Is there a complete gap above band 2 of a rhombohedral lattice with space group R3c?

An atom in the infinite continuum has H = −∇² + V with

V = 1.5 [sin(x − 2z) − sin(y + 2z) − sin(x − y + 2z)] + [sin(2x − y) − sin(x − 2y) − sin(x + y)] sin 3z.

The coordinates are the phases bᵢ·r of the conventional cell's reciprocal basis, so ∇² = ∂x² + ∂x∂y + ∂y² + 0.25∂z², with energies in units of ħ²b₁²/2m. Reciprocal vectors G = (h, j, l) have integer entries with j + l − h divisible by 3, and |G|² = h² + hj + j² + 0.25l². Bound Δ = min E₃(k) − max E₂(k), over the whole Brillouin zone of the primitive cell. Γ is the point k = 0.

Bounds are rounded outwards (lower ones down, upper ones up), and squared distances are rounded up. Percentages and bounds on Δ come from the printed numbers, unless marked “before rounding” or “by slope”.

Term by term V ≥ −(1.5×3 + 1×3) = −7.5, and subdividing the cell proves V ≥ v = −4.51. Treated as separate oscillators (uncertified), the wells give Δ ≈ 2.1.

well at (in units of π) | per primitive cell | V | curvatures κ | quanta √(2κ) | lowest level
(0, 0, 1/4) | 2 | −4.50 | 2.25, 2.25, 4.50 | 2.12, 2.12, 3.00 | −0.88

Symmetry and time reversal leave 1/12 of the zone, a polyhedron with corners (5/12, 5/12, 0), (0, 0, 3/2), (0, 0, −3/2), (3/4, 0, −1/2), (1/4, 0, 3/2), (1/4, 0, −3/2), (2/3, 1/6, −1/2), (1/6, 1/6, 3/2) and (1/6, 1/6, −3/2), where |k|² ≤ 31/48. Plane waves up to a cutoff give upper bounds. On the rest H(k) ≥ d(G) = (|G| − |k|max)² − 4.51. If every d exceeds 0.2, subtracting Σ V|G⟩⟨G|V/(d − 0.2) over them (Schur) gives a lower matrix, whose levels below 0.2 are lower bounds at every k. Where a coarse search puts the edges, the two matrices give:

G² up to | waves | least d | E₂ at Γ | E₃ at (0, 1/2, 1)
4.25 | 27 | (√5 − 0.804)² − 4.51 ≈ −2.5 | ≤ −0.910, no lower bound | ≤ 0.257, no lower bound
7.25 | 69 | (√8 − 0.804)² − 4.51 ≈ −0.4 | ≤ −1.167, no lower bound | ≤ −0.126, no lower bound
12 | 143 | (√13.25 − 0.804)² − 4.51 ≈ 3.5 | [−1.209, −1.189] | [−0.234, −0.197]
19.25 | 281 | (√20 − 0.804)² − 4.51 ≈ 8.9 | [−1.19467, −1.19402] | [−0.2111, −0.2094]

With 281 waves, the symmetry points and corners show that Δ ≤ −0.209 + 1.195 = 0.986:

k | levels for V = 0 | lower bands, roughly | E₂ | E₃
Γ | 0, 5/4 (×6) | −1.47 | [−1.195, −1.194] | [−0.123, −0.121]
(1/2, 0, 1/2) | 5/16 (×2), 21/16 (×4) | −1.35 | [−1.347, −1.346] | [0.068, 0.070]
(0, 1/2, 1) | 1/2 (×2), 3/4 (×2) | −1.38 | [−1.285, −1.283] | [−0.212, −0.209]
(0, 0, 3/2) | 9/16 (×2), 17/16 (×6) | −1.33 | [−1.328, −1.325] | [0.035, 0.038]
(5/12, 5/12, 0) | 25/48 (×3) | −1.37 | [−1.301, −1.299] | [−0.176, −0.173]
(3/4, 0, −1/2) | 5/8 (×3) | −1.33 | [−1.323, −1.321] | [−0.110, −0.108]
(2/3, 1/6, −1/2) | 31/48 (×4) | −1.33 | [−1.330, −1.328] | [−0.117, −0.115]

In between, use that H(k) − |k|² is affine in k. Cut the domain into seven cells and freeze the two lowest states of each centre. Their top Ritz value is at least E₂ and convex in k, so the corners prove E₂ ≤ −0.183:

corners (worst 6 cells) | top Ritz value there
(5/12, 5/12, 0), (0, 0, 3/2), (0, 0, −3/2), (1/4, 0, −3/2) | −1.077, −0.183, −0.841, −0.942
(5/12, 5/12, 0), (0, 0, 3/2), (3/4, 0, −1/2), (1/4, 0, −3/2) | −1.183, −0.367, −1.136, −0.691
(5/12, 5/12, 0), (0, 0, −3/2), (1/4, 0, −3/2), (1/6, 1/6, −3/2) | −0.776, −1.157, −1.248, −1.286
(5/12, 5/12, 0), (0, 0, 3/2), (1/4, 0, 3/2), (1/6, 1/6, 3/2) | −0.794, −1.144, −1.275, −1.285
(5/12, 5/12, 0), (0, 0, 3/2), (3/4, 0, −1/2), (1/4, 0, 3/2) | −1.114, −0.836, −0.889, −1.071
(5/12, 5/12, 0), (3/4, 0, −1/2), (2/3, 1/6, −1/2), (1/6, 1/6, −3/2) | −1.157, −1.245, −1.298, −0.940

For E₃, cut the domain afresh, and in each cell add to the lower matrix a large multiple of the projector on the centre's two lowest states. That has rank two, so the least eigenvalue μ is still at most E₃. For any point c, μ − |k − c|² is concave in k, so its least value at the corners bounds the whole cell. With rounded entries this gives E₃ ≥ −0.869:

corners (worst 6 cells) | μ there | c | squared distance to c | least difference
(5/12, 5/12, 0), (0, 0, 3/2), (3/4, 0, −1/2), (1/4, 0, −3/2) | −0.268, −0.387, −0.272, −0.185 | (0.11, 0, 0.13) | 0.400, 0.482, 0.509, 0.684 | −0.869
(5/12, 5/12, 0), (0, 0, 3/2), (0, 0, −3/2), (1/4, 0, −3/2) | −0.330, −0.273, −0.110, −0.156 | (0.12, 0, 0.08) | 0.387, 0.519, 0.639, 0.641 | −0.797
(5/12, 5/12, 0), (0, 0, 3/2), (3/4, 0, −1/2), (1/4, 0, 3/2) | −0.267, −0.280, −0.345, −0.213 | (0.39, 0, 0.46) | 0.239, 0.423, 0.360, 0.290 | −0.705
(5/12, 5/12, 0), (0, 0, 3/2), (1/4, 0, 3/2), (1/6, 1/6, 3/2) | −0.284, −0.095, −0.125, −0.128 | (0.24, 0.24, 0.62) | 0.190, 0.367, 0.249, 0.210 | −0.474
(5/12, 5/12, 0), (0, 0, −3/2), (1/4, 0, −3/2), (1/6, 1/6, −3/2) | −0.279, −0.078, −0.137, −0.120 | (0.25, 0.25, −0.61) | 0.177, 0.386, 0.261, 0.219 | −0.464
(5/12, 5/12, 0), (3/4, 0, −1/2), (1/4, 0, −3/2), (1/6, 1/6, −3/2) | −0.220, −0.157, −0.159, −0.141 | (0.34, 0.22, −0.7) | 0.183, 0.137, 0.237, 0.203 | −0.403

Conversely, E₂ ≥ −1.19467 at Γ and E₃ ≤ −0.2094 at (1/2, 0, −1), found by the bisection below, so Δ ≤ 0.98527. The slack is the distance to that, as a share of its size. Now bisect the worst cell repeatedly, each half keeping its parent's bound if that is better. Here the corner values and distances aren't rounded. For comparison, the last column uses only that √(E + 4.51) has slope at most 1 in k, with at least as many cells.

cells | max E₂ ≤ | min E₃ ≥ | Δ ≥ | slack | time | Δ ≥, by slope
7 + 7 | −0.183 | −0.868 | −0.685 | 170% | 1.7 s | −6.446
40 + 40 | −1.072 | −0.329 | 0.743 | 25% | 15 s | −2.141
200 + 200 | −1.187 | −0.212 | 0.975 | 1.0% | 71 s | −0.565
800 + 200 | −1.1940 | −0.2119 | 0.9821 | 0.32% | 110 s | 0.150

So 0.9821 ≤ Δ ≤ 0.98527, and the gap is complete. Before rounding, the cutoff's uncertainty in the two levels behind the upper bound makes up 74% of this interval. The cells that could still hold the edges are too spread out to locate them. The oscillator estimate is about 2.1 times the gap.

The same proof at other depths gives:

V scaled by | max E₂ | min E₃ | Δ
0.25 | [0.772, 0.773] | [0.586, 0.592] | [−0.187, −0.180]
0.5 | [0.173, 0.175] | [0.478, 0.483] | [0.303, 0.310]
0.75 | [−0.489, −0.486] | [0.176, 0.178] | [0.662, 0.667]
1 | [−1.19467, −1.1940] | [−0.2119, −0.2094] | [0.9821, 0.98527]

The gap opens between 0.25 and 0.5 times this depth.